Choosing operators to bound an observable: two C–H σ bonds and one empty orbital of methyllithium with its C–H3, C–H4 and C–H5 bonds stretched to 1.45 Å

Methyllithium (CH₃Li, SMILES [Li]C), with its C–H3, C–H4 and C–H5 bonds stretched from 1.09 to 1.45 Å. We keep 4 electrons in 5 atom-centred combinations of RHF/def2-SVP orbitals, and freeze the other 8. They are 1 = sp(C→H3), 2 = s(H3), 3 = sp(C→H4), 4 = s(H4), 5 = p(Li).

Let a_p and b_p remove an up and a down electron from orbital p, and E_pq = a_p†a_q + b_p†b_q. Then H = Σ h_pq E_pq + ½ Σ (pq|rs) (E_pq E_rs − δ_qr E_ps) is defined by these rounded integrals, with h_pq = h_qp and (pq|rs) = (qp|rs) = (rs|pq). Any others are set to zero. That can drop small repulsion integrals, apart from their mean field, which we add to h. With that and the rounding, this H is only a model of the active space. Energies are in millihartree.
h11 = −1572, h22 = −1309, h33 = −1572, h44 = −1309, h55 = −602, h12 = −228, h13 = −121, h14 = −30, h15 = 28, h23 = −30, h24 = −16, h25 = 20, h34 = −228, h35 = −28, h45 = −20
(11|11) = 718, (11|22) = 408, (11|33) = 593, (11|44) = 315, (11|55) = 199, (22|22) = 732, (22|33) = 315, (22|44) = 218, (22|55) = 169, (33|33) = 718, (33|44) = 408, (33|55) = 199, (44|44) = 732, (44|55) = 169, (55|55) = 264
(12|12) = 12, (13|13) = 56, (14|14) = 3, (15|15) = 2, (23|23) = 3, (34|34) = 12, (35|35) = 2
(11|12) = −8, (11|13) = 23, (11|14) = 7, (11|15) = 11, (11|34) = −23, (11|35) = −5, (22|12) = 4, (22|13) = 18, (22|14) = 6, (22|23) = −14, (22|24) = −2, (22|25) = 2, (22|34) = −5, (22|35) = 2, (33|12) = −23, (33|13) = 23, (33|15) = 5, (33|23) = 7, (33|34) = −8, (33|35) = −11, (44|12) = −5, (44|13) = 18, (44|14) = −14, (44|15) = −2, (44|23) = 6, (44|24) = −2, (44|34) = 4, (44|45) = −2, (55|13) = −9, (55|25) = 3, (55|45) = −3
(12|13) = 4, (12|34) = 2, (13|14) = −4, (13|23) = −4, (13|34) = 4

E₀ is the lowest energy of this finite-basis H for 4 electrons with total spin 0. ⟨H⟩ is linear in the moments γ_pq = ⟨E_pq⟩ and Γ(pq|rs) = ⟨E_pq E_rs⟩ − δ_qr γ_ps, the spin-free one- and two-electron reduced density matrices (RDMs). As H is real, we can take the state to be real, with γ_pq = γ_qp and Γ(pq|rs) = Γ(rs|pq) = Γ(qp|sr). Minimizing ⟨H⟩ over all values of the moments that meet a chosen set of necessary conditions is a semidefinite program, and gives a lower bound (the variational 2-RDM method, or bootstrap).

Our operators are the excitations E_pq, the triplet excitations M_pq = √6 b_p†a_q, the singlet pairs S_pq = b_q a_p + b_p a_q, the triplet pairs T_pq = √6 a_q a_p, the hole pairs S† and T†, and c_p = √2 a_p and c†. The square roots only clear fractions. Averaging a state over all directions of its spin leaves γ and Γ unchanged, so we always do so, for trial states too. Then γ and Γ determine the averages of our operators' products. Normal ordering gives
⟨E_pq†E_rs⟩ = δ_pr γ_qs + Γ(qp|rs)
⟨M_pq†M_rs⟩ = 3δ_pr γ_qs − Γ(qp|rs) − 2Γ(qs|rp)
⟨S_pq†S_rs⟩ = Γ(pr|qs) + Γ(ps|qr)
⟨T_pq†T_rs⟩ = Γ(pr|qs) − Γ(ps|qr)
For holes, add 2δ_pq w_rs + 2δ_rs w_pq − δ_ps w_rq − δ_rq w_ps to each Γ(pq|rs), where w = δ − γ.

The N-representability conditions that we impose are:
- Sum rules, two for the number of electrons and one for the total spin: Σ γ_pp = 4, Σ_r Γ(pq|rr) = 3γ_pq and Σ_r Γ(pr|rq) = 0.
- Box bounds: 0 ≤ γ_pp ≤ 2, 0 ≤ Γ(pp|qq) ≤ 4, and any other γ is within ±1 and Γ within ±2.
- ⟨A†A⟩ ≥ 0 for each single operator A above.
- The square O†O has ⟨O†O⟩ ≥ 0 for every real combination O of the operators in a chosen basis, so that their moment matrix ⟨A†B⟩ is positive semidefinite. It has a block for each type of operator, and the constant 1 counts as type E. Complete blocks give the P (S, T), Q (S†, T†) and G (E, M) conditions.

This H is small enough to diagonalize, so we do that first. To make a trial state, we take the main kets of the exact lowest state, and optimize and round their amplitudes. This trial state, which we don't normalize, gives an upper bound. In its kets, pq creates the singlet pair a_p†b_q† + a_q†b_p†, and pp creates a_p†b_p†.
ψ = 200|12 34⟩ + 149|12 44⟩ + 149|22 34⟩ + 138|11 34⟩ + 138|12 33⟩ + 119|11 44⟩ + 119|22 33⟩ + 99|22 44⟩ + 90|11 33⟩ + 27|11 45⟩ + 27|12 45⟩ − 27|25 33⟩ − 27|25 34⟩ + 26|12 35⟩ − 26|15 34⟩ + 21|11 35⟩ − 21|15 33⟩ − 18|15 44⟩ + 18|22 35⟩ + 17|22 45⟩ − 17|25 44⟩ − 11|11 24⟩ + 11|13 24⟩ − 11|24 33⟩ − 7|11 23⟩ − 7|14 33⟩ − 5|11 22⟩ − 5|33 44⟩ + 3|13 55⟩ + 3|14 22⟩ − 3|14 25⟩ + 3|23 44⟩ + 3|23 45⟩ + 2|14 55⟩ + 2|23 55⟩
Its energy is U ≈ −4283.401, and its correlation energy, counted from the determinant of its most occupied natural orbitals, is 50. The orbitals hold 0.97, 1.01, 0.97, 1.01 and 0.05 electrons, each rounded separately. By the gap we mean U minus the lower bound, and by a gain or loss a rise or fall of the lower bound. We also solve with complete blocks beforehand, and use that bound and E₀ to judge our progress and decide when to stop.

We want to bound X = γ33 in the lowest state with this number and spin. It is the number of electrons in orbital 3, and is 0.968 in ψ. That lowest state has ⟨H⟩ ≤ U, so we add that to the conditions, and find the least and the greatest X that they allow. We start from 47 operators, add 6 by a greedy search for the energy's bound, and drop 10 that add little to it. That gives this basis:
Complete blocks: c
Block E: all but E14, E24, E25, E32, E42, E45, E51, E52, E53, E54 and E55
Block M: M11, M12, M21, M22, M33, M34, M43, M44
Block S: S11, S12, S33, S34, S55
Block S†: S11†, S12†, S22†, S33†, S34†, S44†
Block c†: all but c5†

We first find the interval that complete blocks allow, so that we can stop if ours gets nearly as narrow. At each step we look for single operators or groups of up to three that would rule out the solution at either end, and shortlist them by cheap estimates that use ψ. We try each candidate by solving for both ends again, and keep the one that narrows the interval most per operator. Those that we show or work through are picked afterwards: the winner, the best for each end and for the energy, and a sample that favours the better ones. We give each with the lowest eigenvalue that its block would have at each end's solution, and with what it would gain for the energy's own lower bound. The ends are rounded outwards, and their rises and falls follow from the rounded ends. Choices are made before rounding, and ties or very near ties are broken arbitrarily. Gains, losses and computed bounds follow from the rounded gaps, so a very small gain or loss shows as zero. Moments, matrix entries, weights and other diagnostics are each rounded from unrounded values, so they can disagree in the last digits, or show as zero when small. Numbers are computed in floating point unless they are called proved. Proved bounds are also rounded outwards, and the proof rounds U up. By the minimizer we mean the optimal moments, taken near their analytic centre if they aren't unique.

Step 1. Now 0.541 ≤ X ≤ 1.371, and the gap is 72.8. We try 20 candidates, and show 7.
The solution with the greatest X has Γ(25|54) = −2 (−0.02 in ψ; coefficient 0 in ⟨H⟩), Γ(44|45) = 1.93 (0.07 in ψ; coefficient −4 in ⟨H⟩, counting every term with this moment), Γ(25|44) = 1.05 (−0.15 in ψ; coefficient 0 in ⟨H⟩), γ44 = 0.63, γ45 = 0.13, γ55 = 0.09, Γ(25|52) = 0.05, Γ(44|44) = 0.08 and Γ(45|54) = −0.03. For O = E45 + 0.8 E25 − 0.8 E44,
⟨O†O⟩ = [γ55 + Γ(45|54)] + 0.64[γ55 + Γ(25|52)] + 0.64[γ44 + Γ(44|44)] + 1.6Γ(25|54) − 1.6[γ45 + Γ(44|45)] − 1.28Γ(25|44) = 0.06 + 0.09 + 0.45 − 3.20 − 3.30 − 1.34 = −7.24, against 0.76 in ψ.
add | eigenvalue at the least X | at the greatest | rise of the least X | fall of the greatest | gain for the energy
E25 | −2.7 | −2.6 | 0.062 | 0.055 | 18.8
E25, E45 | −4.2 | −4.2 | 0.177 | 0.172 | 47.7
E32 | −1.5 | −1.7 | 0.040 | 0.041 | 13.2
E45 | −2.6 | −2.7 | 0.056 | 0.061 | 18.8
E52, E54 | −3.3 | −3.5 | 0.134 | 0.134 | 39.8
E54 | −1.8 | −2.3 | 0.052 | 0.053 | 17.5
M45 | −8.2 | −8.7 | 0.054 | 0.053 | 17.9
We keep E25 and E45.

Step 2. Now 0.718 ≤ X ≤ 1.199, and the gap is 25.09. We try 26 candidates, and show 7.
The solution with the greatest X has Γ(23|34) = −0.23 (0.02 in ψ; coefficient 0 in ⟨H⟩) and Γ(33|34) = 0.59 (0.45 in ψ; coefficient −16 in ⟨H⟩). For A = E34, B = E33 and C = E32,
⟨A†A⟩ = γ44 + Γ(34|43) = 1.37
⟨A†B⟩ = γ34 + Γ(33|34) = 1.495, ⟨B†B⟩ = γ33 + Γ(33|33) = 1.78
⟨A†C⟩ = γ24 + Γ(23|34) = −0.210, ⟨B†C⟩ = γ23 + Γ(23|33) = 0.12, ⟨C†C⟩ = γ22 + Γ(23|32) = 0.47
So O = A − 0.9B + 0.6C has ⟨O†O⟩ = −0.092, against 0.33 in ψ.
add | at the least | at the greatest | rise | fall | energy
E14 | −0.25 | −0.34 | 0.038 | 0.030 | 6.09
E24 | −0.29 | −0.47 | 0.020 | 0.016 | 3.31
E32 | −0.22 | −0.30 | 0.030 | 0.034 | 6.09
M15 | −0.29 | −0.19 | 0.006 | 0.005 | 0.84
M32 | −0.49 | −0.67 | 0.006 | 0.005 | 1.03
T12, T23, T24 | −0.13 | −0.33 | 0.008 | 0.018 | 1.75
T12, T24 | −0.091 | −0.18 | 0.007 | 0.015 | 1.46
We keep E14, which moves an electron from s(H4) to sp(C→H3).

Step 3. Now 0.756 ≤ X ≤ 1.169, and the gap is 19.00. We try 26 candidates, and show 10.
The solution with the least X has γ33 = 0.76 (0.97 in ψ) and Γ(23|43) = 0.21 (0.01 in ψ; coefficient 0 in ⟨H⟩). For A = M43, B = M44 and C = M32,
⟨A†A⟩ = 3γ33 − 2Γ(33|44) − Γ(34|43) = 0.55
⟨A†B⟩ = 3γ34 − 3Γ(34|44) = 0.97, ⟨B†B⟩ = 3γ44 − 3Γ(44|44) = 1.89
⟨A†C⟩ = −3Γ(23|43) = −0.64, ⟨B†C⟩ = −Γ(23|44) − 2Γ(24|43) = 0.64, ⟨C†C⟩ = 3γ22 − 2Γ(22|33) − Γ(23|32) = 1.68
So O = A − 0.6B + 0.5C has ⟨O†O⟩ = −0.54, against 0.35 in ψ.
add | at the least | at the greatest | rise | fall | energy
E24 | −0.29 | −0.29 | 0.024 | 0.014 | 3.27
E32 | −0.26 | −0.27 | 0.019 | 0.026 | 3.93
M15 | −0.16 | −0.17 | 0.004 | 0.006 | 0.92
M23, M24 | −0.52 | −0.58 | 0.003 | 0.008 | 1.12
M25 | −0.18 | −0.27 | 0.000 | 0.000 | 0.00
M32 | −0.51 | −0.66 | 0.010 | 0.010 | 1.96
M51 | −0.075 | −0.024 | 0.005 | 0.001 | 0.41
S22 | −0.23 | −0.11 | 0.004 | 0.003 | 0.41
S24 | −0.32 | −0.29 | 0.005 | 0.004 | 0.97
S23†, S24† | −0.20 | −0.35 | 0.005 | 0.008 | 1.60
We keep E32, which moves an electron from s(H3) to sp(C→H4).

Step 4. Now 0.775 ≤ X ≤ 1.143, and the gap is 15.07. We try 24 candidates, and show 5.
The solution with the greatest X has Γ(14|14) = −0.099 (−0.01 in ψ; coefficient 3 in ⟨H⟩), Γ(44|44) = 0.19 (0.36 in ψ), Γ(14|24) = 0.07 (0.00 in ψ; coefficient 0 in ⟨H⟩), Γ(11|11) = 0.29, Γ(11|12) = 0.420, Γ(11|22) = 0.63 and Γ(12|21) = 0.63. For O = S11 − 0.7 S12 + 0.6 S44,
⟨O†O⟩ = 2Γ(11|11) + 0.49[Γ(11|22) + Γ(12|21)] + 0.72Γ(44|44) − 2.8Γ(11|12) + 2.4Γ(14|14) − 1.68Γ(14|24) = 0.58 + 0.62 + 0.14 − 1.18 − 0.24 − 0.12 = −0.20, against 0.26 in ψ.
add | at the least | at the greatest | rise | fall | energy
E24 | −0.18 | −0.15 | 0.016 | 0.009 | 1.82
E42 | −0.15 | −0.17 | 0.008 | 0.015 | 1.82
M31 | −0.035 | −0.0052 | 0.002 | 0.001 | 0.09
S44 | −0.13 | −0.18 | 0.007 | 0.008 | 1.43
S13† | −0.028 | −0.029 | 0.002 | 0.002 | 0.28
We keep E24, which moves an electron from s(H4) to s(H3).

Step 5. Now 0.791 ≤ X ≤ 1.134, and the gap is 13.25. We try 25 candidates, and show 7.
The solution with the greatest X has γ25 = −0.21 (−0.16 in ψ; coefficient 40 in ⟨H⟩) and Γ(24|44) = 0.09 (−0.01 in ψ; coefficient −4 in ⟨H⟩). For A = E45, B = E42 and C = E44,
⟨A†A⟩ = γ55 + Γ(45|54) = 0.063
⟨A†B⟩ = γ25 + Γ(24|45) = −0.148, ⟨B†B⟩ = γ22 + Γ(24|42) = 0.58
⟨A†C⟩ = γ45 + Γ(44|45) = 0.21, ⟨B†C⟩ = γ24 + Γ(24|44) = 0.12, ⟨C†C⟩ = γ44 + Γ(44|44) = 1.04
So O = A + 0.3B − 0.2C has ⟨O†O⟩ = −0.030, against 0.013 in ψ.
add | at the least | at the greatest | rise | fall | energy
E42 | −0.17 | −0.21 | 0.019 | 0.026 | 3.41
M35 | −0.086 | −0.080 | 0.002 | 0.002 | 0.20
M51 | −0.053 | −0.039 | 0.003 | 0.003 | 0.36
S22 | −0.076 | −0.088 | 0.006 | 0.006 | 0.83
S23 | −0.025 | −0.021 | 0.005 | 0.004 | 0.84
S23†, S24† | −0.19 | −0.23 | 0.006 | 0.007 | 0.92
T12, T25 | −0.074 | −0.064 | 0.006 | 0.006 | 0.96
We keep E42, which moves an electron from s(H3) to s(H4).

Step 6. Now 0.810 ≤ X ≤ 1.108, and the gap is 9.84. We try 24 candidates, and show 8.
The solution with the least X has Γ(33|33) = 0.20 (0.33 in ψ). For A = S33, B = S34 and C = S13,
⟨A†A⟩ = 2Γ(33|33) = 0.401
⟨A†B⟩ = 2Γ(33|34) = 0.686, ⟨B†B⟩ = Γ(33|44) + Γ(34|43) = 1.190
⟨A†C⟩ = 2Γ(13|33) = 0.076, ⟨B†C⟩ = Γ(13|34) + Γ(14|33) = 0.002, ⟨C†C⟩ = Γ(11|33) + Γ(13|31) = 0.34
So O = A − 0.6B − 0.2C has ⟨O†O⟩ = −0.010, against 0.026 in ψ.
add | at the least | at the greatest | rise | fall | energy
M14, M15, M35 | −0.17 | −0.12 | 0.005 | 0.007 | 0.69
M32 | −0.020 | −0.0067 | 0.001 | 0.002 | 0.20
M32, M42 | −0.079 | −0.10 | 0.006 | 0.006 | 0.75
S13 | −0.023 | −0.018 | 0.008 | 0.005 | 0.88
S14 | −0.017 | −0.010 | 0.005 | 0.003 | 0.49
S23 | −0.015 | −0.011 | 0.004 | 0.003 | 0.49
S24 | −0.013 | −0.010 | 0.002 | 0.001 | 0.14
T12, T34 | −0.045 | −0.045 | 0.012 | 0.011 | 1.58
We keep S13, which takes a singlet pair from sp(C→H3) and sp(C→H4).

Step 7. Now 0.818 ≤ X ≤ 1.103, and the gap is 8.96. We try 25 candidates, and show 6.
The solution with the greatest X has Γ(14|23) = 0.070 (0.01 in ψ; coefficient 0 in ⟨H⟩), Γ(11|22) = 0.63, Γ(12|21) = 0.63, Γ(13|24) = 0.027, Γ(33|44) = 0.62 and Γ(34|43) = 0.62. For O = T12 + T34,
⟨O†O⟩ = [Γ(11|22) − Γ(12|21)] + [Γ(33|44) − Γ(34|43)] + 2[Γ(13|24) − Γ(14|23)] = 0.000 + 0.000 − 0.086 = −0.086, against 0.0052 in ψ.
add | at the least | at the greatest | rise | fall | energy
M15 | −0.10 | −0.079 | 0.002 | 0.002 | 0.24
M52 | −0.031 | −0.020 | 0.003 | 0.002 | 0.35
S15 | −0.037 | −0.028 | 0.003 | 0.003 | 0.33
S24 | −0.024 | −0.041 | 0.002 | 0.004 | 0.33
S45 | −0.060 | −0.045 | 0.005 | 0.004 | 0.55
T12, T34 | −0.042 | −0.043 | 0.012 | 0.010 | 1.38
We keep T12 and T34.

Step 8. Now 0.830 ≤ X ≤ 1.093, and the gap is 7.58. We try 27 candidates, and show 9.
The solution with the least X has Γ(12|12) = 0.325 (0.341 in ψ; coefficient 12 in ⟨H⟩) and Γ(11|15) = −0.091 (−0.057 in ψ; coefficient 22 in ⟨H⟩). For A = M11, B = M21, C = M12 and D = M51,
⟨A†A⟩ = 3γ11 − 3Γ(11|11) = 1.937
⟨A†B⟩ = −3Γ(11|12) = −1.373, ⟨B†B⟩ = 3γ11 − 2Γ(11|22) − Γ(12|21) = 1.056
⟨A†C⟩ = 3γ12 − 3Γ(11|12) = 1.415, ⟨B†C⟩ = −3Γ(12|12) = −0.976, ⟨C†C⟩ = 3γ22 − 2Γ(11|22) − Γ(12|21) = 1.06
⟨A†D⟩ = −3Γ(11|15) = 0.274, ⟨B†D⟩ = −2Γ(11|25) − Γ(12|51) = 0.32, ⟨C†D⟩ = −3Γ(12|15) = 0.10, ⟨D†D⟩ = 3γ11 − 2Γ(11|55) − Γ(15|51) = 2.82
So O = A + 0.8B − 0.5C − 0.17D has ⟨O†O⟩ = −0.035, against 0.025 in ψ.
add | at the least | at the greatest | rise | fall | energy
M13, M25 | −0.14 | −0.10 | 0.005 | 0.004 | 0.49
M32, M42 | −0.051 | −0.061 | 0.003 | 0.005 | 0.37
M51 | −0.032 | −0.031 | 0.002 | 0.003 | 0.30
M52 | −0.033 | −0.029 | 0.003 | 0.003 | 0.37
S25 | −0.058 | −0.049 | 0.005 | 0.005 | 0.57
S35 | −0.039 | −0.033 | 0.003 | 0.004 | 0.41
S45 | −0.055 | −0.051 | 0.005 | 0.005 | 0.57
T14 | −0.0077 | −0.011 | 0.001 | 0.003 | 0.21
T24 | −0.015 | −0.013 | 0.003 | 0.005 | 0.43
We keep S25, which takes a singlet pair from s(H3) and p(Li).

Step 9. Now 0.835 ≤ X ≤ 1.088, and the gap is 7.01. We try 27 candidates, and show 9.
The solution with the greatest X has Γ(33|34) = 0.529 (0.45 in ψ; coefficient −16 in ⟨H⟩), Γ(34|35) = 0.036 (0.063 in ψ; coefficient 0 in ⟨H⟩), Γ(33|33) = 0.449, Γ(33|44) = 0.628, Γ(34|43) = 0.628, Γ(34|45) = 0.094, Γ(35|44) = 0.062, Γ(44|55) = 0.042 and Γ(45|54) = −0.001. For O = S45 + 0.9 S33 − 0.9 S34,
⟨O†O⟩ = [Γ(44|55) + Γ(45|54)] + 1.62Γ(33|33) + 0.81[Γ(33|44) + Γ(34|43)] + 3.6Γ(34|35) − 1.8[Γ(34|45) + Γ(35|44)] − 3.24Γ(33|34) = 0.041 + 0.727 + 1.017 + 0.130 − 0.281 − 1.714 = −0.080, against 0.020 in ψ.
add | at the least | at the greatest | rise | fall | energy
M13, M25 | −0.073 | −0.044 | 0.003 | 0.001 | 0.19
M32, M35 | −0.073 | −0.076 | 0.005 | 0.004 | 0.48
S22 | −0.036 | −0.020 | 0.002 | 0.001 | 0.14
S35 | −0.042 | −0.033 | 0.004 | 0.003 | 0.38
S44 | −0.023 | −0.036 | 0.002 | 0.002 | 0.16
S45 | −0.054 | −0.046 | 0.006 | 0.004 | 0.53
S13† | −0.014 | −0.016 | 0.003 | 0.003 | 0.38
S13†, S24† | −0.031 | −0.031 | 0.006 | 0.006 | 0.68
T24 | −0.014 | −0.013 | 0.004 | 0.004 | 0.41
We keep S45, which takes a singlet pair from s(H4) and p(Li).

Step 10. Now 0.841 ≤ X ≤ 1.084, and the gap is 6.48. We try 24 candidates, and show 11.
The solution with the greatest X has Γ(15|55) = −0.005 (−0.001 in ψ; coefficient 0 in ⟨H⟩). For A = S55, B = S15 and C = S12,
⟨A†A⟩ = 2Γ(55|55) = 0.0003
⟨A†B⟩ = 2Γ(15|55) = −0.0109, ⟨B†B⟩ = Γ(11|55) + Γ(15|51) = 0.042
⟨A†C⟩ = 2Γ(15|25) = 0.008, ⟨B†C⟩ = Γ(11|25) + Γ(12|51) = −0.203, ⟨C†C⟩ = Γ(11|22) + Γ(12|21) = 1.26
So O = A + 0.6B + 0.1C has ⟨O†O⟩ = −0.0078, against 0.0033 in ψ.
add | at the least | at the greatest | rise | fall | energy
M13, M15, M25 | −0.070 | −0.061 | 0.004 | 0.005 | 0.41
M52 | −0.023 | −0.028 | 0.002 | 0.002 | 0.17
M53 | −0.016 | −0.030 | 0.001 | 0.001 | 0.10
M54 | −0.024 | −0.033 | 0.002 | 0.002 | 0.17
S15 | −0.039 | −0.029 | 0.005 | 0.004 | 0.47
S23 | −0.032 | −0.026 | 0.001 | 0.001 | 0.10
S35 | −0.032 | −0.030 | 0.005 | 0.003 | 0.47
S13† | −0.011 | −0.014 | 0.002 | 0.003 | 0.33
S13†, S24† | −0.023 | −0.026 | 0.005 | 0.006 | 0.58
S45† | −0.020 | −0.00040 | 0.001 | 0.000 | 0.01
T24 | −0.013 | −0.012 | 0.003 | 0.004 | 0.37
We keep S15, which takes a singlet pair from sp(C→H3) and p(Li).

Step 11. Now 0.846 ≤ X ≤ 1.080, and the gap is 6.01. We try 22 candidates, and show 8.
The solution with the least X has γ44 = 1.11 (1.01 in ψ). For A = S44†, B = S34† and C = S45†,
⟨A†A⟩ = 4 − 4γ44 + 2Γ(44|44) = 0.492
⟨A†B⟩ = −2γ34 + 2Γ(34|44) = −0.771, ⟨B†B⟩ = 2 − γ33 − γ44 + Γ(33|44) + Γ(34|43) = 1.262
⟨A†C⟩ = −2γ45 + 2Γ(44|45) = −0.206, ⟨B†C⟩ = −γ35 + Γ(34|45) + Γ(35|44) = 0.065, ⟨C†C⟩ = 2 − γ44 − γ55 + Γ(44|55) + Γ(45|54) = 0.89
So O = A + 0.6B + 0.2C has ⟨O†O⟩ = −0.010, against 0.027 in ψ.
add | at the least | at the greatest | rise | fall | energy
S22 | −0.022 | −0.018 | 0.002 | 0.001 | 0.10
S35 | −0.033 | −0.029 | 0.008 | 0.005 | 0.59
S13† | −0.014 | −0.012 | 0.003 | 0.003 | 0.30
S13†, S14† | −0.039 | −0.032 | 0.005 | 0.006 | 0.53
S45† | −0.018 | −0.0058 | 0.001 | 0.000 | 0.04
T14, T25, T35 | −0.041 | −0.037 | 0.007 | 0.006 | 0.61
T24 | −0.014 | −0.013 | 0.005 | 0.005 | 0.44
T45 | −0.011 | −0.0068 | 0.002 | 0.001 | 0.13
We keep S35, which takes a singlet pair from sp(C→H4) and p(Li).

Step 12. Now 0.854 ≤ X ≤ 1.075, and the gap is 5.42. We try 24 candidates, and show 6.
The solution with the least X has Γ(33|44) = 0.613 (0.630 in ψ) and Γ(24|43) = −0.07 (−0.04 in ψ; coefficient 0 in ⟨H⟩). For A = T34 and B = T24,
⟨A†A⟩ = Γ(33|44) − Γ(34|43) = 0
⟨A†B⟩ = Γ(23|44) − Γ(24|43) = 0.118, ⟨B†B⟩ = Γ(22|44) − Γ(24|42) = 1.64
So O = A − 0.1B has ⟨O†O⟩ = −0.0072, against 0.010 in ψ.
add | at the least | at the greatest | rise | fall | energy
M14, M24 | −0.015 | −0.028 | 0.002 | 0.003 | 0.26
M14, M25 | −0.058 | −0.032 | 0.003 | 0.002 | 0.29
M15, M25 | −0.066 | −0.029 | 0.002 | 0.001 | 0.17
M53 | −0.010 | −0.0080 | 0.001 | 0.001 | 0.10
S13† | −0.011 | −0.011 | 0.003 | 0.003 | 0.34
T24 | −0.015 | −0.012 | 0.005 | 0.005 | 0.48
We keep T24, which takes a triplet pair from s(H3) and s(H4).

Step 13. Now 0.859 ≤ X ≤ 1.070, and the gap is 4.94. We try 23 candidates, and show 5.
The solution with the least X has Γ(25|44) = −0.180 (−0.145 in ψ; coefficient 0 in ⟨H⟩) and Γ(34|45) = 0.13 (0.10 in ψ; coefficient 0 in ⟨H⟩). For A = S45, B = S25, C = S24 and D = S34,
⟨A†A⟩ = Γ(44|55) + Γ(45|54) = 0.0671
⟨A†B⟩ = Γ(24|55) + Γ(25|54) = −0.0144, ⟨B†B⟩ = Γ(22|55) + Γ(25|52) = 0.051
⟨A†C⟩ = Γ(24|45) + Γ(25|44) = −0.1058, ⟨B†C⟩ = Γ(22|45) + Γ(24|52) = 0.107, ⟨C†C⟩ = Γ(22|44) + Γ(24|42) = 0.493
⟨A†D⟩ = Γ(34|45) + Γ(35|44) = 0.242, ⟨B†D⟩ = Γ(23|54) + Γ(24|53) = −0.025, ⟨C†D⟩ = Γ(23|44) + Γ(24|43) = −0.020, ⟨D†D⟩ = Γ(33|44) + Γ(34|43) = 1.22
So O = A − 0.4B + 0.3C − 0.2D has ⟨O†O⟩ = −0.0076, against 0.011 in ψ.
add | at the least | at the greatest | rise | fall | energy
M54 | −0.010 | −0.0081 | 0.001 | 0.000 | 0.07
S14, S22 | −0.044 | −0.046 | 0.003 | 0.002 | 0.24
S22, S23 | −0.046 | −0.040 | 0.006 | 0.003 | 0.42
S24 | −0.017 | −0.018 | 0.005 | 0.003 | 0.39
S13† | −0.013 | −0.013 | 0.005 | 0.003 | 0.39
We keep S24, which takes a singlet pair from s(H3) and s(H4).

Step 14. Now 0.864 ≤ X ≤ 1.067, and the gap is 4.55. We try 25 candidates, and show 10.
The solution with the least X has Γ(34|44) = 0.53 (0.48 in ψ; coefficient 8 in ⟨H⟩) and Γ(22|22) = 0.336 (0.364 in ψ). For A = S22, B = S44, C = S34 and D = S12,
⟨A†A⟩ = 2Γ(22|22) = 0.672
⟨A†B⟩ = 2Γ(24|24) = −0.029, ⟨B†B⟩ = 2Γ(44|44) = 0.915
⟨A†C⟩ = 2Γ(23|24) = 0.029, ⟨B†C⟩ = 2Γ(34|44) = 1.055, ⟨C†C⟩ = Γ(33|44) + Γ(34|43) = 1.221
⟨A†D⟩ = 2Γ(12|22) = 0.920, ⟨B†D⟩ = 2Γ(14|24) = 0.012, ⟨C†D⟩ = Γ(13|24) + Γ(14|23) = 0.026, ⟨D†D⟩ = Γ(11|22) + Γ(12|21) = 1.27
So O = A + 0.9B − 0.8C − 0.7D has ⟨O†O⟩ = −0.075, against 0.030 in ψ.
add | at the least | at the greatest | rise | fall | energy
M45 | −0.015 | −0.017 | 0.001 | 0.002 | 0.11
M52 | −0.013 | −0.0091 | 0.001 | 0.001 | 0.08
M54 | −0.012 | −0.0095 | 0.000 | 0.001 | 0.08
S14 | −0.024 | −0.018 | 0.001 | 0.002 | 0.13
S22 | −0.038 | −0.030 | 0.002 | 0.002 | 0.21
S22, S44 | −0.060 | −0.051 | 0.005 | 0.006 | 0.43
S44 | −0.034 | −0.033 | 0.002 | 0.003 | 0.21
S13† | −0.011 | −0.010 | 0.003 | 0.004 | 0.33
S13†, S14† | −0.023 | −0.023 | 0.005 | 0.005 | 0.48
T13 | −0.0032 | −0.0052 | 0.000 | 0.002 | 0.12
We keep S13†, which puts a singlet pair into sp(C→H3) and sp(C→H4).

Step 15. Now 0.867 ≤ X ≤ 1.063, and the gap is 4.22. We try 26 candidates, and show 8.
The solution with the greatest X has γ44 = 0.91 (1.01 in ψ) and Γ(33|33) = 0.42 (0.33 in ψ). For A = M34, B = M33 and C = M45,
⟨A†A⟩ = 3γ44 − 2Γ(33|44) − Γ(34|43) = 0.8448
⟨A†B⟩ = 3γ34 − 3Γ(33|34) = 1.2631, ⟨B†B⟩ = 3γ33 − 3Γ(33|33) = 1.9280
⟨A†C⟩ = −3Γ(34|54) = −0.1510, ⟨B†C⟩ = −Γ(33|45) − 2Γ(34|53) = −0.2823, ⟨C†C⟩ = 3γ55 − 2Γ(44|55) − Γ(45|54) = 0.095
So O = A − 0.74B − 0.6C has ⟨O†O⟩ = −0.0041, against 0.055 in ψ.
add | at the least | at the greatest | rise | fall | energy
M15 | −0.017 | −0.0054 | 0.001 | 0.000 | 0.04
M23, M25 | −0.046 | −0.024 | 0.002 | 0.001 | 0.11
M31, M41, M45 | −0.033 | −0.040 | 0.002 | 0.002 | 0.16
M45 | −0.014 | −0.016 | 0.001 | 0.001 | 0.10
S14, S22, S44 | −0.056 | −0.063 | 0.006 | 0.006 | 0.50
S22 | −0.035 | −0.024 | 0.003 | 0.001 | 0.17
S22, S44 | −0.053 | −0.046 | 0.005 | 0.004 | 0.32
S44 | −0.030 | −0.032 | 0.002 | 0.002 | 0.17
We keep S14, S22 and S44.

Step 16. Now 0.873 ≤ X ≤ 1.057, and the gap is 3.72. We try 23 candidates, and show 7.
The solution with the least X has Γ(11|33) = 0.82 (0.90 in ψ) and Γ(13|32) = −0.41 (−0.46 in ψ; coefficient −8 in ⟨H⟩). For A = S13, B = S23, C = S14 and D = S24,
⟨A†A⟩ = Γ(11|33) + Γ(13|31) = 0.363
⟨A†B⟩ = Γ(12|33) + Γ(13|32) = 0.412, ⟨B†B⟩ = Γ(22|33) + Γ(23|32) = 0.497
⟨A†C⟩ = Γ(11|34) + Γ(13|41) = 0.450, ⟨B†C⟩ = Γ(12|43) + Γ(13|42) = 0.480, ⟨C†C⟩ = Γ(11|44) + Γ(14|41) = 0.598
⟨A†D⟩ = Γ(12|34) + Γ(14|32) = 0.374, ⟨B†D⟩ = Γ(22|34) + Γ(23|42) = 0.468, ⟨C†D⟩ = Γ(12|44) + Γ(14|42) = 0.507, ⟨D†D⟩ = Γ(22|44) + Γ(24|42) = 0.481
So O = A − 0.8B − 0.7C + 0.7D has ⟨O†O⟩ = −0.039, against 0.0042 in ψ.
add | at the least | at the greatest | rise | fall | energy
M31, M32 | −0.010 | −0.0076 | 0.002 | 0.002 | 0.13
M32 | −0.0038 | −0.00082 | 0.001 | 0.000 | 0.01
M32, M42 | −0.011 | −0.0073 | 0.002 | 0.002 | 0.14
S23 | −0.029 | −0.023 | 0.006 | 0.004 | 0.43
S15† | −0.0052 | −0.0048 | 0.001 | 0.001 | 0.05
S23† | −0.013 | −0.012 | 0.002 | 0.002 | 0.14
S24† | −0.0046 | −0.0050 | 0.002 | 0.002 | 0.13
We keep S23, which takes a singlet pair from s(H3) and sp(C→H4).

We have added 20 operators. We stop here to keep the program small. A greedy search for the energy's bound, in which we allow larger groups, would have added E14, E24, E25, E32, E42, E45, E51, E52, E53, E54, M51, M52, M53, S13, S13†, S14†, S23†, T12, T24 and T34 instead.
basis | least X | greatest X | energy's gap
chosen for X | 0.879 | 1.053 | 3.29
chosen for the energy | 0.876 | 1.055 | 3.54
complete | 0.905 | 1.029 | 1.708

For a proof, we bound H + fX from below with our basis, where 1/|f| is about the multiplier of the energy condition at each end. The certificates, rounded to rational numbers and verified in exact arithmetic, prove that in every state with this number and spin:
⟨H⟩ + 76X ≥ −4216.53, so ⟨H⟩ ≤ −4283.40 gives X ≥ 0.879.
⟨H⟩ − 77X ≥ −4364.41, so ⟨H⟩ ≤ −4283.40 gives X ≤ 1.053.
So we have proved 0.879 ≤ X ≤ 1.053 in the lowest state of this H with this number and spin. The exact state from our earlier diagonalization has X ≈ 0.967.